Weighted clusters for the spin-1 XY model with single-ion anisotropy on a bond-depleted simple cubic lattice, J = (1, −1, 1), Δ = 0, D = −0.5

Spins 1 sit on an infinite simple cubic lattice with 1/3 of its bonds removed. Its 3D cell has four sites (A1, A2, B1, B2), and A2(−1,0,1) is A2 shifted by (−1,0,1) cells. Each cell's eight bonds form three symmetry classes:
class 1, J₁ = 1: A1–A2, A1–A2(−1,0,1) (making chains)
class 2, J₂ = −1: B1–B2, B1–B2(−1,0,1) (making chains)
class 3, J₃ = 1: A1–B1, A1–B2(−1,1,0), A2–B1(0,0,−1), A2–B2(0,1,0) (making chains)
H = Σ J (SˣᵢSˣⱼ + SʸᵢSʸⱼ + Δ SᶻᵢSᶻⱼ) + D Σ (Sᶻᵢ)² counts each bond once, with Δ = 0, D = −0.5 and ħ = 1. Bound the ground-state energy per site, e.

Bounds are rounded outwards (lower ones down, upper ones up), and the levels in the term-by-term sum down. Gaps and percentages come from the printed numbers.

Let t₁, t₂, t₃ be the means of ⟨SˣSˣ + SʸSʸ⟩ over each class, z₁, z₂, z₃ those of ⟨SᶻSᶻ⟩ over each class and q(A), q(B) those of ⟨(Sᶻ)²⟩ over each letter's sites. Then e = 0.5 t₁ − 0.5 t₂ + t₃ − 0.25 q(A) − 0.25 q(B). One bond splits by its total Sᶻ, with levels ±√2, 0, −1, 1, 0 in classes 1 and 3; ±√2, 0, 1, −1, 0 in class 2. (Sᶻ)² is 0 or 1. Term by term, e ≥ −2 × 1.4143 − 0.5 = −3.3286.

Any state bounds e from above. These repeat a unit along the given cell vectors, perhaps with commuting or disjoint gates on top, so that interval arithmetic can evaluate them on the infinite lattice.
optimized unit | repeated by | e ≤
eight unentangled spins | (1,0,−1) (0,1,1) (0,1,−1) | −2.2578
one 8-site cluster | (1,0,−1) (0,1,1) (0,1,−1) | −2.2933
one 9-site and one 7-site cluster joined by four 3-site and two 2-site gates | (1,2,−1) (1,−1,0) (0,1,1) | −2.3162

For Anderson's cluster bound, spread one cell's total couplings, 2 for t₁, −2 for t₂, 4 for t₃, 0 for z₁, 0 for z₂, 0 for z₃, −1 for q(A) and −1 for q(B), over the matching terms in a cluster, to make an operator W. Averaged over its symmetry copies, ⟨W⟩ = 4e in the ground state, so e ≥ λ/4 for its lowest eigenvalue λ. The weights can be tuned, and other terms added with weights that cancel over equivalent places, since neither changes that average. These are four of 18 clusters tried with tuned weights, each the best trade-off of bound and simplicity in its size range, except II, picked as a weaker contrast:
I, a class-3 bond with five of its six neighbours: A1, B1, A2(0,0,1), A2, A2(−1,0,1), B2, B2(−1,0,1)
II, a hexagon with one of its twelve neighbours: A1, A2, B2(0,1,0), A1(1,0,0), A2(0,0,1), B1, B1(0,1,0)
III, a class-3 bond with its six neighbours: A1, B1, A2(0,0,1), B2(−1,1,0), A2, A2(−1,0,1), B2, B2(−1,0,1)
IV, a class-3 bond with its six neighbours and one further site: A1, B1, A2(0,0,1), B2(−1,1,0), A2(−1,0,0), A2, A2(−1,0,1), B2, B2(−1,0,1)

The table has certified lower bounds on e, with the number of free weights in brackets. The gap is from a row's best bound to the best trial state's energy, relative to 1.9829, that state's depth below the infinite-temperature energy −1/3.
cluster | sites | bonds by class | equal weights | tuned weights | added pair terms | added three-site terms | gap | seconds
I | 7 | 2+2+2 | −2.4498 | −2.4382 (5) | −2.4374 (9) | −2.4374 (25) | 6.1% | 1
II | 7 | 2+1+4 | −2.5169 | −2.4834 (5) | −2.4817 (12) | −2.4809 (50) | 8.3% | 5
III | 8 | 2+2+3 | −2.4333 | −2.4130 (8) | −2.4114 (16) | not run | 4.8% | 3
IV | 9 | 2+2+4 | −2.4491 | −2.4090 (11) | −2.4023 (29) | not run | 4.3% | 19
On IV, tuned weights close 30% of the gap from −2.4491 and added pair terms 5.0%.

Number the sites of III from 1 to 8. Each row's terms share its weight evenly.
for | terms | equal weight | mean in a ground state of that W | tuned weight
t₁ | 1–5, 1–6 | 2 | −1.093 | 2
t₂ | 2–7, 2–8 | −2 | 1.093 | −2
t₃ | 1–2 | 4/3 | −0.996 | 3.76
t₃ | 1–4 | 4/3 | −1.127 | 0.12
t₃ | 2–3 | 4/3 | −1.127 | 0.12
z₁ | 1–5, 1–6 | 0 | −0.118 | 0
z₂ | 2–7, 2–8 | 0 | −0.118 | 0
z₃ | 1–2 | 0 | −0.076 | −1.84
z₃ | 1–4 | 0 | −0.152 | 0.92
z₃ | 2–3 | 0 | −0.152 | 0.92
q(A) | 1 | −0.25 | 0.512 | −0.6
q(A) | 3 | −0.25 | 0.507 | 0.03
q(A) | 5, 6 | −0.5 | 0.519 | −0.43
q(B) | 2 | −0.25 | 0.512 | −0.6
q(B) | 4 | −0.25 | 0.507 | 0.03
q(B) | 7, 8 | −0.5 | 0.519 | −0.43
Equal weights let t₃ be −1.127 on 2–3 but −0.996 on the equivalent 1–2. Tuning gives these two terms the weights 0.12 and 3.8, and both means become −1.073 in a mixture of the tuned W's lowest states. For total Sᶻ = 0, 1, 2, 3, 4, W's lowest levels are −9.6518, −9.6545, −9.6141, −9.4478, −9.0878, and no other sector goes below the least of them. With these rounded weights, interval Cholesky factorization proves W ≥ −9.6545, so e ≥ −2.4137. The table's −2.4130 comes from a separate certificate, with the weights tuned to seven decimals.

That optimum still tells apart operators that the lattice makes equivalent. Added terms equalize the set below, the best of up to four tried, using one of the eight further free weights.
added terms | mean beforehand | weight
SˣSˣ + SʸSʸ on 1–7, 1–8 | −1.025 | 0.76
SˣSˣ + SʸSʸ on 3–7, 3–8 | −1.044 | −0.76
The 16 earlier weights are now 2, −2, 1.95, 0.06, 1.99, 0, 0, 0.06, 0.96, −1.02, −0.16, −0.43, −0.41, −0.61, 0.05, −0.44. With this rounding, W ≥ −9.6484, so e ≥ −2.4121, a gain of 0.0016. The table's −2.4114 comes from a separate certificate, with all 16 free weights tuned to seven decimals.

The best lower bound is the table's entry for IV with added pair terms, whose certificate isn't printed. So −2.4023 ≤ e ≤ −2.3162, which is 0.0584 to 0.1445 below the unentangled state's −2.2578. Diagonalizing 8 sites with periods (1,0,0) (0,1,1) (0,1,−1) gives an uncertified −1.6258, which the upper bound rules out for the infinite lattice.
uncertified mean | optimum of cluster IV | best trial state | difference × coefficient in e
t₁ | −1.0761 | −1.0403 | 0.0179
t₂ | 1.0711 | 1.0244 | 0.0234
t₃ | −1.0707 | −1.0213 | 0.0494
z₁ | −0.1049 | −0.0779 | 0.0000
z₂ | −0.0966 | −0.0583 | 0.0000
z₃ | −0.1095 | −0.0584 | 0.0000
q(A) | 0.5154 | 0.5247 | −0.0023
q(B) | 0.5163 | 0.5256 | −0.0023
The last column adds up to 0.0861, which is cluster IV's gap.

Retuning cluster I, without added terms, at other values of D gives these bounds, beside some of its uncertified means:
D | e ≥ | q(A) | q(B)
−1.1 | −2.7576 | 0.55 | 0.56
−0.9 | −2.6486 | 0.53 | 0.54
−0.7 | −2.5421 | 0.52 | 0.53
−0.3 | −2.3369 | 0.50 | 0.51
−0.1 | −2.2381 | 0.48 | 0.49
0.3 | −2.0480 | 0.46 | 0.47
Used as a trial state at another D, the original ground state has energy e + (0.5 q(A) + 0.5 q(B))(D + 0.5), which can't be below that row's bound. Since e ≤ −2.3162, D = 0.3 gives 0.5 q(A) + 0.5 q(B) ≥ (−2.0480 + 2.3162)/0.8 ≥ 0.335 and D = −1.1 gives 0.5 q(A) + 0.5 q(B) ≤ (−2.7576 + 2.3162)/(−0.6) ≤ 0.736.